Beyond T2 with three-electron density matrices: calicene (C₈H₆), (8e, 8o)

The model geometry is planar C2v, with these bond lengths in Å: C1–C2, C4–C5 1.35; C1–C5 1.44; C2–C3, C3–C4 1.45; C3–C6 1.33; C6–C7, C6–C8 1.44; C7–C8 1.33; C1–H1, C5–H4 1.08; C2–H2, C4–H3 1.07; C7–H5, C8–H6 1.06. Angles: C2–C3–C6 127°, H2–C2–C3 124°, H5–C7–C6 149°, H1–C1–C2 127°. H is the Coulomb Hamiltonian of 8 electrons in the 8 natural orbitals of a ¹A₁ CASSCF/6-31G solution, with 23 inner orbitals (12 a₁, 1 a₂, 2 b₁, 8 b₂) kept full. This finite model is defined by its integrals in double precision, and its lower bounds say nothing about the continuum.

Orbitals (C2v labels; main atomic weights):
1 (a₁): σ(C–C, C–H); C1/C5 2p 37%, C1/C5 2s 36%
2 (b₁): π(C1–C5); C1/C5 2p 76%, C2/C4 2p 15%
3 (b₂): σ(C1–H1, C5–H4); H1/H4 1s 46%, C1/C5 2p 38%
4 (a₁): σ(C1–C5); C1/C5 2p 79%, H1/H4 1s 17%
5 (b₂): σ*(C1–C5); C1/C5 2s 46%, C1/C5 2p 36%
6 (a₂): π*(C–C); C1/C5 2p 68%, C2/C4 2p 25%
7 (a₁): σ*(C1–H1, C5–H4); H1/H4 1s 55%, C1/C5 2p 25%
8 (b₂): σ*(C–C, C–H); C1/C5 2p 59%, H1/H4 1s 38%

The determinant Φ with occupations |22220000⟩ lies at −306.1590 hartree. E is H's lowest singlet eigenvalue, in millihartree (mEh) from there, and −E will be called the correlation energy. How much of the gap that the two-electron conditions leave do the four three-electron conditions close, and which of them matter?

Energy bounds are rounded outwards (lower ones down, upper ones up). The gaps and percentages that follow come from the printed numbers, except the last sentence's shares, which are rounded to add up to 100%.

⟨H⟩ is linear in the one- and two-electron density matrices (the moments), so its minimum under conditions that every state obeys is a lower bound, here certified in interval arithmetic. The minimizing moments are called the optimum. With annihilators a, occupations n = a†a and their total N, ⟨B†B⟩ ≥ 0 for any linear combination B of monomials aa (D), a†a† (Q) or a†a (G). For aaa (T1) or a†aa (T2), the three-electron terms cancel in ⟨B†B + BB†⟩ ≥ 0. The moments are spin-invariant, and obey the sum rules ⟨X(N − 8)⟩ = ⟨XS_z⟩ = 0 for X = 1 or a†a.

Full CI (480 ¹A₁ functions) gives a state Ψ with the leading weights |22220000⟩ 0.963, |20220200⟩ 0.0045, |22110011⟩ 0.0036, |12121010⟩ 0.0028, |21211100⟩ 0.0027, |11221100⟩ 0.0026. Ψ proves E ≤ −71.4483 and is numerically exact, so a lower bound's gap to that is its own slack. With two-electron moments alone:
conditions | E ≥ | gap | gap over −E | seconds
DQG | −77.80 | 6.3517 | 8.9% | 0.3
DQG+T1 | −72.915 | 1.4667 | 2.1% | 0.8
DQG+T1+T2 | −71.5998 | 0.1515 | 0.21% | 2.7

T1 and T2 each ask only that a sum of two squares be positive. With three-electron moments as further unknowns, each square can be held positive alone: ⟨B†B⟩ ≥ 0 for B of type aaa (D3) and a†a†a† (Q3), which add up to T1, and a†aa (E3) and a†a†a (F3), which add up to T2. The sum rules, now also with X = a†a†aa, tie the 56 electron triples to the 28 pairs. The unknowns grow from 334 to 4,418, and the new conditions are matrices of these sizes, by spatial symmetry.
operators | a₁ | a₂ | b₁ | b₂
D3, Q3, spin 1/2 | 47 | 37 | 37 | 47
D3, Q3, spin 3/2 | 13 | 15 | 15 | 13
E3, F3, spin 1/2 | 144 | 112 | 112 | 144
E3, F3, spin 3/2 | 60 | 52 | 52 | 60

Each line below adds some of them to DQG+T1+T2. An eigenvalue is the least value of a condition's mean square over B with coefficients of norm 1, and the last column has those below −10⁻⁵ of the conditions left out, at the optimum found. That optimum is uncertified. Its three-electron moments do not enter ⟨H⟩ and need not be unique, so one violated inequality can sometimes be mended at no cost, even where the whole condition cannot.
added | E ≥ | gap over −E | share of the DQG+T1+T2 gap closed | seconds | eigenvalues
D3 and Q3 | −71.5988 | 0.21% | 0.7% | 74 | E3 −0.00090, F3 −0.00094
E3 | −71.4883 | 0.056% | 74% | 100 | Q3 −0.00032, F3 −0.00041
F3 | −71.4893 | 0.057% | 73% | 103 | D3 −0.00040, E3 −0.00058
E3 and F3 | −71.4600 | 0.016% | 92% | 114 | –
all four | −71.4597 | 0.016% | 92% | 112 | –

With D3 and Q3, the optimum violates F3, for example on orbitals 1 [σ(C–C, C–H)], 2 [π(C1–C5)], 5 [σ*(C1–C5)] and 6 [π*(C–C)]. Take B₁ = a†₅↑a†₆↑a₂↓ and B₂ = a†₁↑a†₆↑a₆↓.
rounded mean of | Ψ | optimum
B₁†B₁ = n₂↓(1−n₅↑)(1−n₆↑) = n₂↓ − n₂↓n₅↑ − n₂↓n₆↑ + n₂↓n₅↑n₆↑ | 0.978532 | 0.978353
B₂†B₂ = (1−n₁↑)(1−n₆↑)n₆↓ | 0.000920 | 0.000887
B₁†B₂ = −(1−n₆↑)a†₁↑a†₂↓a₆↓a₅↑ | 0.029567 | 0.029893
In the last column the cross term's size exceeds the Cauchy–Schwarz limit √(0.978353×0.000887) = 0.029458. For B = B₁ − 30B₂, ⟨B†B⟩ = 0.978353 + 900×0.000887 − 60×0.029893 = −0.016927, against 0.032512 in Ψ. T2 lets this pass, because the optimum's ⟨BB†⟩ is about 3.6, which makes up for it. Imposing this 2×2 block alone gains next to nothing.

With E3, the optimum violates F3, for example on orbitals 1 [σ(C–C, C–H)], 2 [π(C1–C5)] and 3 [σ(C1–H1, C5–H4)]. Take B₁ = a†₁↑a†₃↑a₂↓ and B₂ = a†₂↑a†₃↑a₁↓.
rounded mean of | Ψ | optimum
B₁†B₁ = (1−n₁↑)n₂↓(1−n₃↑) = n₂↓ − n₁↑n₂↓ − n₂↓n₃↑ + n₁↑n₂↓n₃↑ | 0.00008 | 0.00011
B₂†B₂ = n₁↓(1−n₂↑)(1−n₃↑) | 0.00008 | 0.00000
B₁†B₂ = −(1−n₃↑)a†₂↑a†₂↓a₁↓a₁↑ | −0.00001 | −0.00017
In the last column B₂ has a mean square of about zero, which by Cauchy–Schwarz leaves no room for such a cross term. For B = B₁ + B₂, ⟨B†B⟩ = 0.00011 + 0.00000 − 2×0.00017 = −0.00023, against 0.00014 in Ψ. T2 lets this pass, because the optimum's ⟨BB†⟩ is about 0.0097, which makes up for it. Imposing this 2×2 block alone gains next to nothing.

With F3, the optimum violates E3, for example on orbitals 1 [σ(C–C, C–H)], 4 [σ(C1–C5)], 5 [σ*(C1–C5)], 7 [σ*(C1–H1, C5–H4)] and 8 [σ*(C–C, C–H)]. Take B₁ = a†₇↓a₄↑a₁↑ and B₂ = a†₇↓a₈↑a₅↑.
rounded mean of | Ψ | optimum
B₁†B₁ = n₁↑n₄↑(1−n₇↓) = n₁↑n₄↑ − n₁↑n₄↑n₇↓ | 0.97621 | 0.97617
B₂†B₂ = n₅↑(1−n₇↓)n₈↑ | 0.00018 | 0.00005
B₁†B₂ = (1−n₇↓)a†₁↑a†₄↑a₈↑a₅↑ | 0.01130 | 0.01134
In the last column the cross term's size exceeds the Cauchy–Schwarz limit √(0.97617×0.00005) = 0.00699. For B = B₁ − 58B₂, ⟨B†B⟩ = 0.97617 + 3364×0.00005 − 116×0.01134 = −0.17107, against 0.27093 in Ψ. T2 lets this pass, because the optimum's ⟨BB†⟩ is about 17, which makes up for it. Imposing this 2×2 block alone gains next to nothing.

The optima can be compared with Ψ. In this selection, n with no arrow counts both spins, and S is an orbital's spin.
rounded mean of | Ψ | all four | DQG+T1+T2 | DQG
n₁ | 1.984 | 1.984 | 1.984 | 1.980
n₂ | 1.981 | 1.981 | 1.981 | 1.977
n₃ | 1.981 | 1.981 | 1.981 | 1.979
n₄ | 1.978 | 1.978 | 1.978 | 1.979
n₅ | 0.021 | 0.021 | 0.021 | 0.021
n₆ | 0.019 | 0.019 | 0.019 | 0.023
n₇ | 0.019 | 0.019 | 0.019 | 0.021
n₈ | 0.017 | 0.017 | 0.017 | 0.019
a†₆↑a†₆↓a₂↓a₂↑ | −0.068 | −0.068 | −0.068 | −0.069
a†₇↑a†₇↓a₃↓a₃↑ | −0.044 | −0.044 | −0.044 | −0.043
a†₅↑a†₅↓a₁↓a₁↑ | −0.039 | −0.039 | −0.039 | −0.042
S₂·S₆ | −0.005 | −0.005 | −0.005 | −0.004
S₇·S₈ | −0.004 | −0.004 | −0.004 | −0.004

So −71.4597 ≤ E ≤ −71.4483. The three-electron conditions divide the gap by about 0.1515/0.0114 = 13, for 41 times the run time. What is left is the sum of the certificate's squares in Ψ. In the one found, before rounding, E3 holds 51%, F3 holds 45% and the others 4%.